Hydrogen at the focus of a hard spheroid

Let r₁ and r₂ be the distances from z = −2 and z = 2 on the axis. An electron is kept to r₁ + r₂ < 12, with ψ = 0 on the boundary and H = −½∇² − 1/r₂, in atomic units. Enclose E, the lowest level with L_z = 0, in the 3D continuum.

Bounds are rounded outwards (lower ones down, upper ones up), as are the least and greatest ratios before they are added. Gaps come from the printed numbers.

Removing the wall gives E ≥ −1/2. The ball of radius 4 about the nucleus fits inside, so a local-energy bound in it gives E ≤ −0.4832. The ball of radius 8 contains the cavity, so a local-energy bound in it gives E ≥ −0.5000.

With ξ, η = (r₁ ± r₂)/4 and ψ = f(ξ)g(η), 2r₁r₂(H − ε)ψ/ψ = α(ξ) + β(η), where
  αf = (1 − ξ²)f″ − 2ξf′ − (8εξ² + 4ξ)f,
  βg = (η² − 1)g″ + 2ηg′ + (8εη² − 4η)g.
For positive f and g that vanish at the wall, min α + min β ≥ 0 proves E ≥ ε, and max α + max β ≤ 0 proves E ≤ ε, since (H − ε)ψ/ψ then has one sign (Barta). Put ξ = 1 + 2t in f and η = 1 − 2t in g, with derivatives in t from now on. When a quotient's numerator and denominator are expanded in t^j(1 − t)^(n − j), it is a weighted mean of the ratios of their coefficients.

At ε = −0.7:
  αf = −(t + t²)f″ − (1 + 2t)f′ + (1.6 + 14.4t + 22.4t²)f, and a finite α needs f″(1) = −(3/2)f′(1),
  f = (1 − t)(49 − 145t + 195t² − 140t³ + 53t⁴ − 8t⁵) = 49 − 194t + 340t² − 335t³ + 193t⁴ − 61t⁵ + 8t⁶,
  α = (272.4 − 304.4t − 481.4t² + 465t³ + 1230.8t⁴ − 2049.6t⁵ + 1072t⁶ − 179.2t⁷)/(49 − 145t + 195t² − 140t³ + 53t⁴ − 8t⁵),
  with ratios 272.4/49 ≈ 5.559, 1602.4/198 ≈ 8.093, 3412.6/354 ≈ 9.640, 3026/375 ≈ 8.069, 1722.8/258 ≈ 6.678, 773.2/115 ≈ 6.723, 198.6/31 ≈ 6.406, 25.6/4 ≈ 6.400.
  βg = −(t − t²)g″ − (1 − 2t)g′ − (9.6 − 30.4t + 22.4t²)g,
  g = 59 − 241t + 458t² − 511t³ + 348t⁴ − 135t⁵ + 23t⁶,
  β = (−325.4 + 1793.2t − 5697.8t² + 12527.2t³ − 18799.4t⁴ + 18443.6t⁵ − 11154t⁶ + 3723.2t⁷ − 515.2t⁸)/(59 − 241t + 458t² − 511t³ + 348t⁴ − 135t⁵ + 23t⁶),
  with ratios −325.4/59 ≈ −5.515, −810/231 ≈ −3.506, −2256.6/423 ≈ −5.335, −2224.8/480 ≈ −4.635, −1646.4/358 ≈ −4.599, −898.4/176 ≈ −5.105, −268.6/57 ≈ −4.712, −53.2/11 ≈ −4.836, −4.6/1 ≈ −4.600.
Since 5.55 − 5.52 > 0, E ≥ −0.7.

At ε = −0.3:
  αf = −(t + t²)f″ − (1 + 2t)f′ − (1.6 − 1.6t − 9.6t²)f,
  f = (1 − t)(16 − 26t + 20t² − 7t³ + t⁴) = 16 − 42t + 46t² − 27t³ + 8t⁴ − t⁵,
  α = (16.4 + 9.2t − 11t² − 101.4t³ + 149.2t⁴ − 65.6t⁵ + 9.6t⁶)/(16 − 26t + 20t² − 7t³ + t⁴),
  with ratios 16.4/16 ≈ 1.025, 107.6/70 ≈ 1.537, 281/130 ≈ 2.162, 274.6/133 ≈ 2.065, 117/80 ≈ 1.463, 29/27 ≈ 1.074, 6.4/4 ≈ 1.600.
  βg = −(t − t²)g″ − (1 − 2t)g′ − (6.4 − 17.6t + 9.6t²)g,
  g = 33 − 99t + 132t² − 98t³ + 40t⁴ − 7t⁵,
  β = (−112.2 + 488.4t − 1230t² + 2084.8t³ − 2273t⁴ + 1479.6t⁵ − 507.2t⁶ + 67.2t⁷)/(33 − 99t + 132t² − 98t³ + 40t⁴ − 7t⁵),
  with ratios −112.2/33 ≈ −3.400, −297/132 ≈ −2.250, −655.8/231 ≈ −2.839, −666.2/232 ≈ −2.872, −392.8/143 ≈ −2.747, −160.8/53 ≈ −3.034, −32.8/11 ≈ −2.982, −2.4/1 ≈ −2.400.
Since 2.17 − 2.25 < 0, E ≤ −0.3.

Polynomials fitted to flatten α and β do better, and are checked exactly. Numerical solutions guide the fits and each ε. The ranges are taken at ε ≈ E, and gaps are relative to the free level's binding 1/2. Degrees 2, 3 and 4 gave no enclosure.
degree | range of α | range of β | lower | upper | relative gap | seconds
6 | 0.23 | 0.044 | −0.521 | −0.481 | 0.080 | 0.2
8 | 0.0063 | 9.4e-4 | −0.49622 | −0.49526 | 0.0019 | 0.2
11 | 9.0e-6 | 1.2e-6 | −0.4956666 | −0.4956651 | 3.0e-6 | 0.2
15 | 4.0e-10 | 4.9e-11 | −0.495665789873 | −0.495665789812 | 1.2e-10 | 0.2
α and β approach the separation constants 3.978 and −3.978 (uncertified).

Varying the wall's ξ:
wall's ξ | lower | upper
2.4 | −0.47109 | −0.47108
3 | −0.49567 | −0.49566
3.8 | −0.49969 | −0.49968
4.6 | −0.49999 | −0.49997